Particular solutions in a convex hexagon

The vertices are A(0, 0), B(7, 0), C(10, 1), D(10, 5), E(1, 8) and F(0, 5), anticlockwise. Enclose the lowest eigenvalues of the continuum −∇² with hard walls.

Bounds are rounded outwards (lower ones down, upper ones up), and the relative error ε is rounded up.

In polar coordinates about a corner, with θ = 0 on the next side and continuous across the polygon, write [ν] = J_ν(0.576r) sin νθ. If ν is a multiple of 180°/angle, this vanishes on both adjacent sides. The sum u of the terms below solves −∇²u = 0.576²u exactly, and is fitted to be small on the walls. Every fit starts from an accurate finite-element estimate of the level.

corner | angle | terms | r, θ at (4, 3.5) | value there
A | 90° | −3.79[2] − 0.1[4] | 5.315, 41.2° | −1.831
B | 161.57° | 1.63[1.114] − 2.47[2.228] + 1.9[3.342] + 2.74[4.456] | 4.610, 112.2° | 1.798
C | 108.43° | 0.32[1.660] + 3.38[3.320] | 6.500, 67.4° | −0.749
D | 108.43° | 1.45[1.660] + 1.17[3.320] | 6.185, 32.5° | 0.829
E | 90° | 1.12[2] + 3.76[4] | 5.408, 52.1° | 0.263
F | 161.57° | 0.4[1.114] + 0.95[2.228] − 1.98[3.342] − 3.16[4.456] | 4.272, 69.4° | 0.688

side | u at its midpoint, corner by corner | proved bound on its size along the side
AB | −0.6353 − 0.0625 + 0.9701 − 0.2736 = −0.0013 | 0.0089
BC | −0.0444 + 0.1746 − 1.4737 + 1.3457 = 0.0022 | 0.014
CD | 0.4795 − 0.0208 − 1.0217 + 0.5641 = 0.0011 | 0.012
DE | −0.2855 − 0.2937 + 1.0969 − 0.5169 = 0.0008 | 0.0088
EF | −0.2350 + 0.3842 − 0.2444 + 0.1005 = 0.0053 | 0.0082
FA | 0.5752 − 0.9541 − 0.1000 + 0.4800 = 0.0011 | 0.016

On the disc of radius 3.3 about (4, 3.5), the angular mean of u is 0.998 J₀(0.576r), whose square integrates to 0.998²π×3.3²(J₀² + J₁²), with J₀ = 0.281 and J₁ = 0.581 at the rim. So ‖u‖ ≥ 3.76. Then ε = (wall maximum)√area/‖u‖ ≤ 0.016√63.5/3.76 ≤ 0.034, and Moler–Payne puts a level between 0.576²/(1 ± ε), in [0.320, 0.344]. It is λ₁, since finite elements prove λ₂ ≥ 0.647. Longer sums, with the wavenumber refitted, give:

terms | relative error ε | lower | upper | time
24 | 0.00074 | 0.33215 | 0.33265 | 0.3 s
32 | 2.6×10⁻⁵ | 0.332394 | 0.332412 | 0.4 s
40 | 5.8×10⁻⁶ | 0.3324011 | 0.3324051 | 0.5 s
48 | 7.2×10⁻⁷ | 0.33240287 | 0.33240336 | 0.6 s

With one corner left out and all 40 terms placed at the others, ε is 0.014 without B (ν = 1.114), 0.014 without F (ν = 1.114), 0.0028 without D (ν = 1.660), 0.0017 without C (ν = 1.660), 3.0×10⁻⁶ without A (ν = 2) and 2.6×10⁻⁶ without E (ν = 2).

Higher levels are enclosed in the same way, and numbered by finite-element bounds on their neighbours.

level | the one before ≤ | the next ≥ | ε, 48 terms | enclosure
2 | 0.333 | 0.964 | 2.8×10⁻⁶ | 0.6522684 to 0.6522721
3 | 0.653 | 1.14 | 8.0×10⁻⁷ | 0.9755241 to 0.9755258
4 | 0.976 | 1.38 | 4.7×10⁻⁶ | 1.156084 to 1.156096